Squares of differential operators for a position-dependent mass

(a) On the line, with p = −i d/dx, let H = 2px²p + p² + x⁴ − (1/2)x. Enclose E₀, the infimum of ⟨H⟩.
(b) As in (a), with H = 3px²p + p² + x⁴ − (1/2)x.

Bounds are rounded outwards (lower ones down, upper ones up). Gaps and percentages come from the rounded numbers as printed.

(a) H is real, so take ψ real. Products are reduced by parts: ∫fψψ′ = −½∫f′ψ².

The squares
  ‖x²ψ − (1/2)ψ‖² = ⟨x⁴ − x² + 1/4⟩
  2‖xψ′‖² = ⟨2px²p⟩
  ‖ψ′ + xψ − (1/4)ψ‖² = ⟨p² + x² − (1/2)x − 15/16⟩
add up to ⟨H − 11/16⟩, so E₀ ≥ 11/16 > 0.68.

Mixing xψ′ into the squares does better:
  ‖x²ψ + (7/5)xψ′ + (2/5)ψ‖² = ⟨(49/25)px²p + x⁴ − (17/5)x² − 2/5⟩
  (1/25)‖xψ′ + (5/4)xψ + ψ‖² = ⟨(1/25)px²p + (1/16)x²⟩
  ‖ψ′ + (9/5)xψ − (3/20)ψ‖² = ⟨p² + (81/25)x² − (27/50)x − 711/400⟩
  (39/400)‖xψ + (8/39)ψ‖² = ⟨(39/400)x² + (1/25)x + 4/975⟩
These add up to ⟨H − 6781/3120⟩, so E₀ ≥ 6781/3120 > 2.17.

The state e^(−3x²/4) has ⟨px²p⟩ = 3/4, ⟨p²⟩ = 3/4, ⟨x⁴⟩ = 1/3 and ⟨x⟩ = 0, so E₀ ≤ 3/2 + 3/4 + 1/3 = 31/12 < 2.59.

So 2.17 ≤ E₀ ≤ 2.59, a gap of 25% of the height above the least value of H's Weyl symbol (1.65). Numerically (uncertified) E₀ ≈ 2.459. On the same scale the lower bounds 0.68 and 2.17 miss it by 108% and 18%, and the upper by 7.9%.

(b) The squares
  ‖x²ψ − (1/2)ψ‖² = ⟨x⁴ − x² + 1/4⟩
  3‖xψ′‖² = ⟨3px²p⟩
  ‖ψ′ + xψ − (1/4)ψ‖² = ⟨p² + x² − (1/2)x − 15/16⟩
add up to ⟨H − 11/16⟩, so E₀ ≥ 11/16 > 0.68.

Mixing xψ′ into the squares does better:
  ‖x²ψ + (17/10)xψ′ − (1/30)ψ′ + (3/5)ψ‖² = ⟨(289/100)px²p − (17/150)pxp + (1/900)p² + x⁴ − (39/10)x² + (1/15)x − 33/50⟩
  (11/100)‖xψ′ + (17/33)ψ′ + (10/11)xψ + (14/33)ψ‖² = ⟨(11/100)px²p + (17/150)pxp + (289/9900)p² + (1/11)x² − (19/165)x − 194/2475⟩
  (32/33)‖ψ′ + (79/40)xψ − (89/768)ψ‖² = ⟨(32/33)p² + (6241/1650)x² − (7031/15840)x − 5784907/3041280⟩
  (2/75)‖xψ − (55/384)ψ‖² = ⟨(2/75)x² − (11/1440)x + 121/221184⟩
These add up to ⟨H − 108133/40960⟩, so E₀ ≥ 108133/40960 > 2.63.

The state e^(−3x²/4) has ⟨px²p⟩ = 3/4, ⟨p²⟩ = 3/4, ⟨x⁴⟩ = 1/3 and ⟨x⟩ = 0, so E₀ ≤ 9/4 + 3/4 + 1/3 = 10/3 < 3.34.

So 2.63 ≤ E₀ ≤ 3.34, a gap of 40% of the height above the least value of H's Weyl symbol (1.77). Numerically (uncertified) E₀ ≈ 3.079. On the same scale the lower bounds 0.68 and 2.63 miss it by 136% and 25%, and the upper by 15%.